Two-dimensional He₂³⁺ at a bond length of 0.8 in a trap, odd in z: a lower bound from the local energy, built term by term

An electron moves in the xz plane around two fixed nuclei on the z axis: A, of charge 2, at z = −0.4, and B, of charge 2, at z = 0.4. Its distances are a from A, b from B and r from the origin. A harmonic trap of frequency 10 is centred on the origin. E is the lowest level that is odd in z. In atomic units, without the constant Coulomb energy between A and B,
  H = −∇²/2 + V, with V = −2/a − 2/b + 50r².
A large variational calculation gives E ≈ 1.0058 (computed). The task is to prove a lower bound without a basis set.

Use the elliptic coordinates λ = 5(a + b)/4 and μ = 5(a − b)/4, and let p = λ² − μ², so that λ ≥ 1, −1 ≤ μ ≤ 1 and V = 8(−1 + λ² + μ²) − 10λ/p. The lowest state is unique and has no nodes beyond those that its symmetry forces, so it is χ times a function of λ and μ that is even in μ, where χ = z. As ∇²χ = 0, ∇²(χf) = χΔf, where Δf = ∇²f + 2∇χ·∇f/χ. Then
  |∇λ|² = 25(λ² − 1)/(4p), |∇μ|² = 25(1 − μ²)/(4p), ∇λ·∇μ = 0, Δλ = 75λ/(4p) − 25/(2λp), Δμ = 25/(2μp) − 75μ/(4p).

The local energy of φ = χ exp(−S) is
  W = Hφ/φ = V + ΔS/2 − |∇S|²/2.
For any state ψ of this form, integration by parts gives ⟨ψ|H − W|ψ⟩ = ∫|∇ψ − ψ∇φ/φ|²/2 ≥ 0, so E ≥ inf W (Barta's inequality). Here S must be finite inside the region. It may have cusps, but no kink across a line, which would add a delta function to W. W is concave in the coefficients of S, so optimizing them is a convex problem with one constraint for each configuration, and only a few constraints are active. Adding a multiple of f to S changes W at the rate Δf/2 − ∇S·∇f. It can raise the best bound by at most its coefficient times the sum of these rates, weighted by the active constraints' Lagrange multipliers. Limits are for ε → 0⁺. Where W diverges, the constraint is that its leading coefficient is not negative, and the rates are those of that coefficient. The rates use the printed coefficients. Multipliers and optimized values are only computed. The multipliers add up to 1, apart from those where W diverges, and negligible ones are left out. “Proved” means that W ≥ the bound, with its denominators cleared, was verified rigorously for all configurations by Bernstein subdivision. Proved bounds are rounded down, and the gaps and their percentages come from the bounds and E as printed.

Start with S = αλ, for which
  W = −25α/(4λp) − 25α²(λ² − 1)/(8p) + 8(−1 + λ² + μ²) + 5(15α − 16)λ/(8p).
With α = 3.2, E ≥ −4.2 is proved, which leaves a gap of 5.2 to the computed E.
At the optimum, the active constraint is:
  (1) λ = 1.114, μ = 1 (on the axis, 0.046 from B): multiplier 1
Constraint (1) lies on μ = 1, where
  W = −25α²/8 + 8λ² − 25α/(4λ(λ² − 1)) + 5(15α − 16)λ/(8(λ² − 1)).

Each new term comes from a scan of simple ones, with constants sized from the variational wave function. Every candidate in turn is added, with all the coefficients roughly optimized, and one is picked by how much of the gap it closes, with a penalty for a long Δf. The other candidates shown are sampled afterwards, favouring those that gain, but leaving out any that beat it or nearly tie. Pairs of the candidates shown are tried too, though some may be skipped. A pair is kept only if it looks clearly better than those tried that include the term picked and have no tiny coefficient. The search also tries dropping a term that it added earlier, or changing any constant in it. These tries are reported only when they are adopted.

Round 1. About 30 candidates are tried for a term βf, including these:
  f = 1/λ, Δf = −25/(4λp).
  f = μ²/(2 + μ²), Δf = −75(3μ² − 2)/((2 + μ²)³(λ² − μ²)).
  f = μ⁴, Δf = 25(5μ² − 6μ⁴)/p.
  f = μ²/(0.5 + μ²), Δf = −75(2μ² − 1)/((1 + 2μ²)³(λ² − μ²)).
  f = μ²/λ², Δf = 25(3/λ² − μ²/λ⁴ − 4μ²/λ²)/(2p).
  f = ln(3 + λ² − μ²), Δf = (100(λ² − μ² − λ⁴ + μ⁴)/(3 + λ² − μ²)² − 100(3 − 2λ² − 2μ²)/(3 + λ² − μ²))/(4p).
With all the coefficients optimized again:
  f | rate at (1) | best β | bound
  1/λ | 4.5 | 0.27 | −3.4
  μ²/(2 + μ²) | −5.8 | −0.25 | −2.7
  μ⁴ | −52 | −0.070 | −0.8
  μ²/(0.5 + μ²) | −5.8 | −0.092 | −3.6
  μ²/λ² | −8.8 | −0.12 | −3.2
  ln(3 + λ² − μ²) | 8.5 | 0.29 | −1.9
Keep μ⁴, so that S = αλ + βμ⁴.
With β = −0.07 and α = 3, E ≥ −0.85 is proved, which leaves a gap of 1.9.
At the optimum, the active constraint is:
  (1) λ = 1.13, μ = 0 (in the midplane): multiplier 1
Constraint (1) lies on μ = 0, where
  W = −25α/(4λ³) − 25α²(λ² − 1)/(8λ²) + 5(15α − 16)/(8λ) + 8(λ² − 1).

Round 2. About 30 candidates are tried for a term γf, including these:
  f = 1/λ², Δf = −25/(2λ⁴p).
  f = λμ², Δf = 25(6λ − 2μ²/λ − 5λμ²)/(4p).
  f = λ², Δf = 25(4λ² − 3)/(2p).
  f = ln(2 + μ) + ln(2 − μ), Δf = −25(12 − 17μ² + 2μ⁴)/(2(λ² − μ²)(μ² − 4)²).
  f = μ²/λ, Δf = 75(2/λ − 3μ²/λ)/(4p).
  f = μ²/(2 + μ²).
With all the coefficients optimized again:
  f | rate at (1) | best γ | bound
  1/λ² | 2.6 | 0.12 | −0.66
  λμ² | 17 | 0.041 | −0.19
  λ² | 1.1 | 0.32 | −0.53
  ln(2 + μ) + ln(2 − μ) | −3.7 | −0.18 | −0.16
  μ²/λ | 13 | 0.064 | −0.08
  μ²/(2 + μ²) | 7.3 | 0.10 | −0.16
Some of their pairs, including the one that looked best, as γf + δg:
  f | g | best γ, δ | bound
  ln(2 + μ) + ln(2 − μ) | μ²/λ | 0.057, 0.087 | −0.06
  μ²/λ | μ²/(2 + μ²) | 0.082, −0.024 | −0.07
  λ² | ln(2 + μ) + ln(2 − μ) | 0.34, −0.34 | 0.72
  λ² | μ²/λ | 0.27, 0.088 | 0.30
Keep λ² and ln(2 + μ) + ln(2 − μ), so that S = αλ + βμ⁴ + γλ² + δ(ln(2 + μ) + ln(2 − μ)).
With δ = −0.34, γ = 0.35, β = −0.122 and α = 2.24, E ≥ 0.7 is proved, which leaves a gap of 0.31.
At the optimum, the active constraints are:
  (1) λ = 1.32, μ = 0.962 (0.14 from B): multiplier 0.35
  (2) λ = 1.328, μ = 0.62 (0.28 from B): multiplier 0.29
  (3) λ = 1, μ = 0.62 (between A and B, 0.15 from B): multiplier 0.28
  (4) λ = 1, μ = 0.962 (between A and B, 0.015 from B): multiplier 0.08
Constraint (3) lies on λ = 1, where
  W = (75β + 16)μ²/2 + 5(5α + 10γ − 16)/(8(1 − μ²)) + 25βμ²/(1 − μ²) − 75βμ⁴/(2(1 − μ²)) + 25δ/(4μ(1 − μ²)(2 + μ)) − 75δμ/(8(1 − μ²)(2 + μ)) − 25δ/(4μ(1 − μ²)(2 − μ)) + 75δμ/(8(1 − μ²)(2 − μ)) − 25δ/(8(2 + μ)²) − 25δ/(8(2 − μ)²) − 25(4βμ³ + δ/(2 + μ) − δ/(2 − μ))²/8.

Round 3. About 17 candidates are tried for a term ηf, including these:
  f = ln(λ² + μ²), Δf = 25(1 + λ² + μ²)/(λ² + μ²)².
  f = 1/λ².
  f = ln(1.3 + μ) + ln(1.3 − μ), Δf = −1250(507 − 776μ² + 200μ⁴)/((100μ² − 169)²(λ² − μ²)).
  f = 1/λ.
With all the coefficients optimized again:
  f | rates at (1), (2), (3), (4) | weighted sum | best η | bound
  ln(λ² + μ²) | −11.2, −5.03, 15.5, 11.2 | −0.14 | no gain (meaning under about 1% of what is left to gain)
  1/λ² | 13, 7.9, −10, −84 | −2.7 | −0.12 | 0.964
  ln(1.3 + μ) + ln(1.3 − μ) | 4.90, −6.33, −14.2, 53.7 | 0.20 | no gain
  1/λ | 7.4, 4.5, −5.1, −42 | −0.89 | −0.41 | 0.980
Keep 1/λ, so that S = αλ + βμ⁴ + γλ² + δ(ln(2 + μ) + ln(2 − μ)) + η/λ.
With η = −0.41, δ = −0.388, γ = 0.636, β = −0.1244 and α = 1.2814, E ≥ 0.979 is proved, which leaves a gap of 0.027.

So far, S = 1.2814λ − 0.1244μ⁴ + 0.636λ² − 0.388(ln(2 + μ) + ln(2 − μ)) − 0.41/λ
gives E ≥ 0.979. The gap is 0.51% of the first one. Optimized, all the terms give 0.980, and leaving out one that was added earlier would give:
  without μ⁴: −0.99
  without λ²: 0.40
  without ln(2 + μ) + ln(2 − μ): −0.43

The search went further. Those steps are left out, as each gained little or was not proved, but they did lead to a better bound. The best one proved is E ≥ 0.983, which leaves a gap of 0.023, and comes from
  S = 1.302λ − 0.12515μ⁴ + 0.63λ² − 0.394(ln(2 + μ) + ln(2 − μ)) − 0.4/λ − 0.003μ²/(0.5 + μ²).